Free energy of a sixteen-vertex model on the square lattice

Each edge of the infinite square lattice is empty (0) or carries a bond (1). A vertex has Boltzmann weight 2 with no bond; 3 with two bonds in line or three bonds; and is otherwise forbidden. Bound κ = lim Z^(1/N), where Z sums these weights on a rectangle of N vertices, with the outgoing edges free. The free energy per vertex is −kT ln κ.

Bounds are rounded outwards (lower ones down, upper ones up), and the gaps between them come from the printed numbers.

Let λₙ and μₙ be the growth factors of Z per row on an open strip and on a cylinder, with rows of n vertices. Building Z column by column instead uses a matrix S that is symmetric, because the weights are mirror symmetric. Rayleigh's principle for S, with half of a strip as trial vector, gives κ^(n−m) ≥ λₙ/λₘ for even m < n, and tr Sⁿ gives κⁿ ≤ μₙ for even n (Calkin–Wilf).

Each growth factor is the top eigenvalue of a transfer matrix T, in which a row stands for the n edges that lead to the next. Rows equivalent under spatial symmetry form one class. Entry (i, j) sums the weights of all rows of class j that can follow one of class i. Rows that are forbidden, or that nothing can follow, are left out.

With no vertices a row is one free edge, so λ₀ = 2.
Strip of 1, on 0, 1: T = [5 3; 3 9], so λ₁ = 7 + √13 ≈ 10.606.
Strip of 2, on 00, 01, 11: T = [13 18 9; 9 30 9; 9 18 45] has the characteristic factor x³ − 88x² + 1920x − 8640, so λ₂ ≈ 56.950.
Cylinder of 2, joined both ways round, on 00, 01, 11: T = [13 18 9; 9 15 0; 9 0 27] has the characteristic factor x³ − 55x² + 708x + 324, so μ₂ ≈ 33.716.
Strip of 3, on 000, 001, 010, 011, 101, 111: T = [35 54 27 54 27 27; 27 78 27 54 27 27; 27 54 48 36 27 0; 27 54 18 108 27 54; 27 54 27 54 99 27; 27 54 0 108 27 216] maps (18, 19, 12, 27, 23, 55) to (5544, 5856, 3681, 8235, 7056, 16929), so 8235/27 ≤ λ₃ ≤ 5856/19. Numerically, λ₃ ≈ 307.09.
Cylinder of 3, on 000, 001, 011, 111: T = [35 81 81 27; 27 66 27 0; 27 27 63 27; 27 0 81 108] maps (22, 10, 16, 31) to (3713, 1686, 2709, 5238), so 1686/10 ≤ μ₃ ≤ 2709/16. Numerically, μ₃ ≈ 168.99.
Strip of 4, on 0000, 0001, 0010, 0011, 0101, 0110, 0111, 1001, 1011, 1111: T = [97 162 162 162 162 81 162 81 162 81; 81 210 162 162 162 81 162 81 162 81; 81 162 195 117 135 54 54 81 81 0; 81 162 117 351 81 0 162 81 243 162; 81 162 135 81 315 54 54 81 189 0; 81 162 108 0 108 261 270 81 0 81; 81 162 54 162 54 135 594 81 162 243; 81 162 162 162 162 81 162 225 162 81; 81 162 81 243 189 0 162 81 567 162; 81 162 0 324 0 81 486 81 324 1053] maps (14, 14, 8, 18, 10, 12, 24, 15, 22, 50) to (23147, 23595, 13359, 30015, 16407, 20223, 40095, 25083, 35991, 82863), so 35991/22 ≤ λ₄ ≤ 23595/14. Numerically, λ₄ ≈ 1660.1.
Cylinder of 4, on 0000, 0001, 0011, 0101, 0111, 1111: T = [97 324 324 162 324 81; 81 267 162 81 81 0; 81 162 234 0 162 81; 81 162 0 225 108 0; 81 81 162 54 405 81; 81 0 324 0 324 567] maps (22, 10, 14, 8, 17, 36) to (19630, 8745, 12348, 7038, 15093, 32238), so 8745/10 ≤ μ₄ ≤ 32238/36. Numerically, μ₄ ≈ 888.19.

Each eigenvalue lies between a Rayleigh quotient and the largest ratio (Tv)ᵢ/vᵢ of a positive vector (Collatz–Wielandt), and what follows uses those enclosures unrounded, or the exact values. The table skips some odd n, takes the best m, and gives the least gap so far in ln κ over the estimated entropy, Δ ≈ 0.602 per vertex.
n | m | κ ≥ | κ ≤ | gap/Δ | time
1 | 0 | 5.3027 | – | – | <0.01 s
2 | 0 | 5.3362 | 5.8066 | 14% | <0.01 s
3 | 2 | 5.3923 | – | 12% | <0.01 s
4 | 2 | 5.3989 | 5.4592 | 1.8% | <0.01 s
5 | 4 | 5.4131 | – | 1.4% | <0.01 s
6 | 4 | 5.4152 | 5.4279 | 0.39% | <0.01 s
8 | 6 | 5.4202 | 5.4234 | 0.098% | <0.01 s
10 | 8 | 5.42171 | 5.42255 | 0.026% | <0.01 s
12 | 10 | 5.42216 | 5.42240 | 0.0074% | 0.02 s
14 | 12 | 5.422292 | 5.422358 | 0.0020% | 0.1 s
16 | 14 | 5.422331 | 5.422350 | 0.00058% | 0.5 s

The trial vector may also weight the states 0, 1 along each side of the strip: (2, 3) lifts √(λ₂/λ₀) from 5.3362 to 5.3718, and (2, 3) lifts √(λ₄/λ₂) from 5.3989 to 5.4213.

Altogether 1.6905257 ≤ ln κ ≤ 1.6905294. With all weights raised to the powers 1 ∓ 0.005, μ₁₆ gives κ ≤ 5.392922 and κ ≤ 5.451939. As ln κ is convex in that power, chords to κ ≥ 5.422331 bound its slope, the mean log weight per vertex: 1.0876 ≤ ⟨ln w⟩ ≤ 1.0892. So the entropy has 0.6013 ≤ ln κ − ⟨ln w⟩ ≤ 0.6030.